Periodic minorants for the fluxonium potential 0.25φ² + 2 cos φ − 0.2 cos 2φ

A Josephson junction shunted by an inductor, at half a flux quantum, has H = 4n² + V in units of its charging energy, with V = 0.25φ² + 2 cos φ − 0.2 cos 2φ. Here n = −i d/dφ, and φ runs over the whole line. Bound the two lowest levels, E₀ and E₁.

Bounds, including those on π² and E₁ − E₀, are rounded outwards (lower ones down, upper ones up). Gaps come from the printed numbers.

Replacing the cosines by −2.2 leaves an oscillator of frequency 2, so E₀ ≥ −1.20 and E₁ ≥ 0.80. To do better, take a whole number M, put z = cos(φ/M), and keep the first J of the positive terms in φ² = M²[2(1 − z) + (1/3)(1 − z)² + (4/45)(1 − z)³ + …], for |φ| ≤ πM. Neumann cuts at ±πM only lower the levels, so in each parity the lesser of the inner level and the least V outside is a lower bound. With M = 2, V > 7.6 outside, as π² > 9.8, and J = 1 gives V ≥ −1.6z⁴ + 5.6z² − 2z − 0.2 inside. The inner problem's lowest even and odd states ψ have the sign of a factor G, so μₜ = ∫zᵗGψ dφ are moments of a positive measure (Handy and Bessis). Write (H − E)Gh(z) = GR, with primes for d/dz. Then ∫GRψ dφ = 0 is their recursion.
For E₀, with G = 1 and μ₀ = 1:
  R = (z² − 1)h″ + zh′ + (−1.6z⁴ + 5.6z² − 2z − 0.2 − E)h
  −1.6μₜ₊₄ + 5.6μₜ₊₂ − 2μₜ₊₁ + [0.2(5t² − 1) − E]μₜ − t(t − 1)μₜ₋₂ = 0
  μ₄ = −0.125 − 0.625E − 1.25μ₁ + 3.5μ₂
  μ₅ = 0.5μ₁ − 0.625Eμ₁ − 1.25μ₂ + 3.5μ₃
  μ₆ = (−27 − 35E − 70μ₁ + 234μ₂ − 10Eμ₂ − 20μ₃)/16
At E = 1.07,
  h = −z⁶ + 2z⁵ + 5z⁴ − 8.3z³ − 14.9z² + 15.31z + 23.34
  h′ = −6z⁵ + 10z⁴ + 20z³ − 24.9z² − 29.8z + 15.31
  h″ = −30z⁴ + 40z³ + 60z² − 49.8z − 29.8
  R = 1.6z¹⁰ − 3.2z⁹ − 13.6z⁸ + 26.48z⁷ + 13.11z⁶ − 33.516z⁵ − 0.534z⁴ + 11.377z³ − 0.593z² − 1.0137z + 0.1582
R is positive for −1 < z < 1, with minimum 0.0028 at z ≈ 0.869. As h > 0 too, the local energy E + R/h exceeds E, and E₀ > 1.07 (Barta).
For E₁, with G = sin(φ/4) and μ₀ = 1:
  R = (z² − 1)h″ + (2z + 1)h′ + (−1.6z⁴ + 5.6z² − 2z + 0.05 − E)h
  −1.6μₜ₊₄ + 5.6μₜ₊₂ − 2μₜ₊₁ + [0.05(20t² + 20t + 1) − E]μₜ + tμₜ₋₁ − t(t − 1)μₜ₋₂ = 0
  μ₄ = (1 − 20E − 40μ₁ + 112μ₂)/32
  μ₅ = (20 + 41μ₁ − 20Eμ₁ − 40μ₂ + 112μ₃)/32
  μ₆ = (−73 − 140E − 200μ₁ + 1026μ₂ − 40Eμ₂ − 80μ₃)/64
At E = 1.62,
  h = −z⁶ + 200z⁵ + 200z⁴ − 830z³ − 750z² + 2030z + 2239
  h′ = −6z⁵ + 1000z⁴ + 800z³ − 2490z² − 1500z + 2030
  h″ = −30z⁴ + 4000z³ + 2400z² − 4980z − 1500
  R = 1.6z¹⁰ − 320z⁹ − 325.6z⁸ + 2450z⁷ + 1879.57z⁶ − 2616z⁵ − 1406.4z⁴ + 1011.1z³ + 265.9z² − 125.1z + 14.77
R is positive for −1 < z < 1, with minimum 0.68 at z ≈ −0.673. Also h > 0, so E₁ > 1.62.

The table has the best bounds found for other M and J too, each with an exactly checked h. Diagonalization guides the choice of M, E and the highest moment, and the times leave out the lower orders run first. The gap is from E₀'s lower bound to its best upper bound, which is given below, relative to E₁ − E₀ ≈ 0.766.

M | J | highest moment in either parity | E₀ ≥ | E₁ ≥ | gap | seconds
2 | 1 | 12 | 1.08 | 1.63 | 0.32 | 0.2
2 | 2 | 12 | 1.245 | 1.92 | 0.10 | 0.2
3 | 1 | 20 | 1.224 | 1.89 | 0.13 | 0.4
3 | 3 | 24 | 1.3188 | 2.0804 | 0.0048 | 0.5
4 | 4 | 32 | 1.32234 | 2.08843 | 1.8×10⁻⁴ | 2
5 | 8 | 40 | 1.322478759 | 2.08876112 | 1.1×10⁻⁷ | 3

For M = 3 and J = 3 the potential is −6.4z⁶ + 9.6z⁴ + 7.8z³ − 2.25z² − 12.6z + 5.65. Moments up to z⁸, z¹², z¹⁶, z²⁰ and z²⁴ give E₀ ≥ 0.05, 1.276, 1.3173, 1.3187 and 1.3188.

From above, a Gaussian of variance v, and φ times it, have the energies
  1/v + 0.25v + 2 exp(−0.5v) − 0.2 exp(−2v)
  3/v + 0.75v + 2(1 − v) exp(−0.5v) − 0.2(1 − 4v) exp(−2v)

oscillator states of each parity | v | E₀ ≤ | E₁ ≤
1 | 4 | 1.53 | 2.94
4 | 1.4 | 1.32328 | 2.0909
12 | 1 | 1.322478842 | 2.08876130
45 | 0.8 | 1.322478842 | 2.08876130

So the best bounds put the transition energy E₁ − E₀ in [0.766282278, 0.766282541].